Six strictly correlated electrons in a Gaussian dot

In the continuous plane, six electrons have a density ρ ∝ exp(−r²). Pairs at distance d repel with w = 1/d. V is the least mean repulsion of any plan, a joint distribution of the 6 positions with density ρ.

Bounds on V and on integrals are rounded outwards (lower ones down, upper ones up), and percentages come from the printed numbers unless stated otherwise. The tangent's constant term is rounded down.

For a closed-form bound, project each position stereographically to a unit vector X in three dimensions, with r = 0.76 on the equator. Then 1/d = cc′/|X − X′| for c² = 1.52/(0.5776 + r²). By its tangent in |X − X′|² near 1.55², 1/|X − X′| is at least 0.6991 + 0.2685 X·X′. The pair sums are squares of Σc and ΣcX less self-terms, and a mean square is at least the squared mean. With ∫ρc ≥ 6.598, ∫ρc² ≤ 7.728 and |∫ρcX| ≥ 0.64, this gives V ≥ ½[0.6991(6.598² − 7.728) + 0.2685(0.64² − 7.728)] ≥ 11.5.

Upper bounds. The mean number N(r) within r is 1, 2, … at r = 0.427, 0.637, 0.833, 1.05, 1.34. Cut ρ into 2400 thin annuli of equal weight, deal them into 400 equally likely configurations, optimize each one's angles and rotate it at random. Placing electrons at N(r) = t, 1 + t, 2 + t, … for 0 < t < 1 gives V ≤ 12.1578, the zigzag t, 2 − t, 2 + t, 4 − t, 4 + t, … gives 12.0573, and annealing the deal gives 12.0264 (3 s).

Lower bounds. Suppose w ≥ g = u(r) + u(r′) + Σ_{l≤L} K_l(r, r′) cos lθ at all radii and mutual angles θ, where each kernel K_l is positive semidefinite. Summed over all pairs and self-pairs, its term is a sum of squared multipole moments, which average at least those of ρ (zero for l > 0). So V ≥ 5∫ρu + ½∬ρρK₀ − ½Σ∫ρK_l(r, r). A semidefinite program finds g in 18 radial splines, and interval arithmetic checks it everywhere, lowering it slightly where needed. Gaps to the best plan are relative to its repulsion:
L | unknowns | V ≥ | gap | time | g at r = r′ = 0.83
0 | 171 | 9.5407 | 21% | 5 s | 0.602
1 | 342 | 11.5427 | 4.0% | 7 s | 0.840 + 0.314 cos θ
2 | 513 | 11.9699 | 0.47% | 6 s | 0.961 + 0.471 cos θ + 0.112 cos 2θ
3 | 684 | 12.0113 | 0.13% | 7 s | 1.015 + 0.548 cos θ + 0.167 cos 2θ + 0.032 cos 3θ
4 | 855 | no gain | 0.13% | 8 s | 1.015 + 0.549 cos θ + 0.168 cos 2θ + 0.033 cos 3θ
Terms of g under 0.0005 in size are left out.

So 12.0113 ≤ V ≤ 12.0264. What follows is uncertified. In the best plan, multipole fluctuations account for 16% of the unrounded gap (l = 0), 16% (l = 1) and 4% (l = 2). The rest is any other l, w − g on the plan's pairs, and discretization.

The bound's derivative approximates the Kantorovich potential v = δV/δρ; a trap −v would balance the repulsion. The last three columns are averages over the best plan, for an electron at r and for the count within r:
r | N(r) | ρ | v − v(1.8) | r² × outward force | distance to nearest neighbour | count's variance
0.18 | 0.19 | 1.8 | 3.62 | 0.03 | 0.83 | 0.16
0.32 | 0.58 | 1.7 | 3.41 | 0.19 | 0.80 | 0.24
0.46 | 1.14 | 1.5 | 3.10 | 0.52 | 0.81 | 0.15
0.57 | 1.66 | 1.4 | 2.81 | 0.88 | 0.80 | 0.32
0.68 | 2.22 | 1.2 | 2.49 | 1.31 | 0.83 | 0.55
0.78 | 2.73 | 1.0 | 2.20 | 1.81 | 0.85 | 0.44
0.89 | 3.28 | 0.86 | 1.88 | 2.29 | 0.87 | 0.22
1 | 3.79 | 0.70 | 1.58 | 2.71 | 0.91 | 0.43
1.1 | 4.21 | 0.57 | 1.32 | 3.05 | 0.97 | 0.47
1.3 | 4.89 | 0.35 | 0.857 | 3.60 | 1.1 | 0.42
1.5 | 5.37 | 0.20 | 0.468 | 4.04 | 1.2 | 0.24
1.8 | 5.77 | 0.075 | 0 | 4.46 | 1.4 | 0.18

How closely the rounded series for g follow w at r = r′ = 0.83:
θ | w | L = 1 | L = 2 | L = 4
15° | 4.615 | 1.143 | 1.513 | 1.714
30° | 2.328 | 1.112 | 1.425 | 1.574
45° | 1.574 | 1.062 | 1.294 | 1.380
60° | 1.205 | 0.997 | 1.141 | 1.173
75° | 0.990 | 0.921 | 0.986 | 0.988
90° | 0.852 | 0.840 | 0.849 | 0.847
105° | 0.759 | 0.759 | 0.742 | 0.751
120° | 0.696 | 0.683 | 0.670 | 0.690
150° | 0.624 | 0.568 | 0.609 | 0.624
180° | 0.602 | 0.526 | 0.602 | 0.601

Each program's dual is a relaxed pair distribution. In any plan 6 + 2⟨Σ_{i<j} cos lθ⟩ is a mean square, but these distributions need to keep it nonnegative only for l ≤ L:
l | L = 1 | L = 2 | L = 4 | plan
1 | 0.4 | 0.3 | 0.2 | 0.2
2 | −17 | 1.4 | 1.7 | 1.8
3 | 21 | −9 | 0.4 | 0.2
4 | 19 | 23 | 8 | 10
5 | −8 | 0.8 | 10 | 3
6 | 3 | 9 | 6 | 10

Some of the plan's configurations, as radii and angles from the outermost, with their repulsion before rounding:
1.1 at 0°, 1.1 at 74°, 0.82 at 217°, 0.82 at 289°, 0.80 at 145°, 0.13 at 34°: repulsion 12.9
2.0 at 0°, 1.1 at 149°, 0.89 at 243°, 0.74 at 64°, 0.59 at 326°, 0.23 at 168°: repulsion 11.7
1.7 at 0°, 1.3 at 150°, 0.91 at 247°, 0.72 at 68°, 0.52 at 328°, 0.30 at 171°: repulsion 11.9
1.6 at 0°, 1.4 at 163°, 0.86 at 259°, 0.76 at 79°, 0.44 at 343°, 0.35 at 175°: repulsion 11.8
1.5 at 0°, 1.5 at 168°, 0.84 at 264°, 0.77 at 84°, 0.40 at 349°, 0.39 at 178°: repulsion 11.8